Building the Kantorovich potential of three electrons on 9 sites of a triangular lattice

A finite lattice model has three electrons, at most one per site. Along two unit vectors at 60°, the sites are A (0,0), B (1,0), C (2,0), D (3,0), E (0,1), F (1,1), G (2,1), H (1,2), J (2,2):

  A B C D
   E F G
      H J

The Coulomb pair energy 36/r is rounded to w = 36, 21, 18, 14, 12, 10 at squared distances r² = 1, 3, 4, 7, 9, 12. The mean occupations are ρ = A 0.3, B 0.1, C 0.4, D 0.4, E 0.3, F 0.3, G 0.4, H 0.5, J 0.3. A plan is a mixture of configurations (lists of occupied sites) with these means, and V is the least mean repulsion of any plan. No quantum state with these occupations has less.

The pair energies are
   B  C  D  E  F  G  H  J
A 36 18 12 36 21 14 14 10
B    36 18 36 36 21 18 14
C       36 21 36 36 21 18
D          14 21 36 18 21
E             36 18 21 14
F                36 36 21
G                   36 36
H                      36

Given any potential u on the sites, call a configuration's repulsion minus its sum of u its net energy. If c is the lowest of the 84 net energies, averaging gives V ≥ c + Σ u_i ρ_i. Start from the Hartree potential Σ_{j≠i} w_ij ρ_j, rounded: u = A 48, B 76, C 71, D 60, E 61, F 82, G 80, H 64, J 63. The lowest is BFJ, with c = 71 − 76 − 82 − 63 = −150, so V ≥ −150 + 200.2 = 50.2.

If every lowest configuration has at most k electrons in a set S, but ρ(S) > k, raising u on S by δ gains δ(ρ(S) − k), until a fuller configuration ties. Each step scans many sets for an S with a large gain. It lists the configurations that are lowest, then one that ties with them soonest and its present net energy.
1. S = ACDEFGHJ has ρ = 2.9 but gets 2 from BFJ. CEJ has 3 there, at 53 − 71 − 61 − 63 = −142, so δ = 8. Now u = (56, 76, 79, 68, 69, 90, 88, 72, 71), c = −166, V ≥ 57.4.
2. S = ACDGH has ρ = 2 but gets at most 1 from BFJ, CEJ, DFJ. AFG has 2 there, at 71 − 56 − 90 − 88 = −163, so δ = 3. Now u = (59, 76, 82, 71, 69, 90, 91, 75, 71), c = −169, V ≥ 60.4.
3. S = ADEGHJ has ρ = 2.2 but gets 2 from AFG, CEJ, DFJ. DEG has 3 there, at 68 − 71 − 69 − 91 = −163, so δ = 6. Now u = (65, 76, 82, 77, 75, 90, 97, 81, 77), c = −181, V ≥ 61.6.
4. S = CFH has ρ = 1.2 but gets at most 1 from AFG, CEJ, DEG, DFJ, EGJ. ACH has 2 there, at 53 − 65 − 82 − 81 = −175, so δ = 6. Now u = (65, 76, 88, 77, 75, 96, 97, 87, 77), c = −187, V ≥ 62.8.
5. S = CDG has ρ = 1.2 but gets 1 from ACH, AFG, CEH, CEJ, DFJ. CEG has 2 there, at 75 − 88 − 75 − 97 = −185, so δ = 2. Now u = (65, 76, 90, 79, 75, 96, 99, 87, 77), c = −189, V ≥ 63.2.
6. S = GHJ has ρ = 1.2 but gets 1 from ACH, AFG, CEG, CEH, CEJ, DFJ. AGH has 2 there, at 64 − 65 − 99 − 87 = −187, so δ = 2. Now u = (65, 76, 90, 79, 75, 96, 101, 89, 79), c = −191, V ≥ 63.6.
7. S = ABDE has ρ = 1.1 but gets 1 from ACH, AFG, AGH, BGH, CEG, CEH, CEJ, DFJ. BDH has 2 there, at 54 − 76 − 79 − 89 = −190, so δ = 1. Now u = (66, 77, 90, 80, 76, 96, 101, 89, 79), c = −192, V ≥ 63.7.

The lowest configurations can now be mixed into ρ, and such a plan attains the bound:
probability | configuration | repulsion | sum of u
0.3 | DFJ | 21 + 21 + 21 = 63 | 255
0.2 | AGH | 14 + 14 + 36 = 64 | 256
0.2 | CEG | 21 + 36 + 18 = 75 | 267
0.1 | ACH | 18 + 14 + 21 = 53 | 245
0.1 | BDH | 18 + 18 + 18 = 54 | 246
0.1 | CEH | 21 + 21 + 21 = 63 | 255
Hence V = 0.3·63 + 0.2·64 + 0.2·75 + 0.1·53 + 0.1·54 + 0.1·63 = 63.7, which is 36.41 below the mean field, Σ_{i<j} w_ij ρ_i ρ_j = 100.11. Relative to that 36.41, the gap was 37% initially, 9.1% after step 2, 2.5% after step 4 and 0.27% after step 6.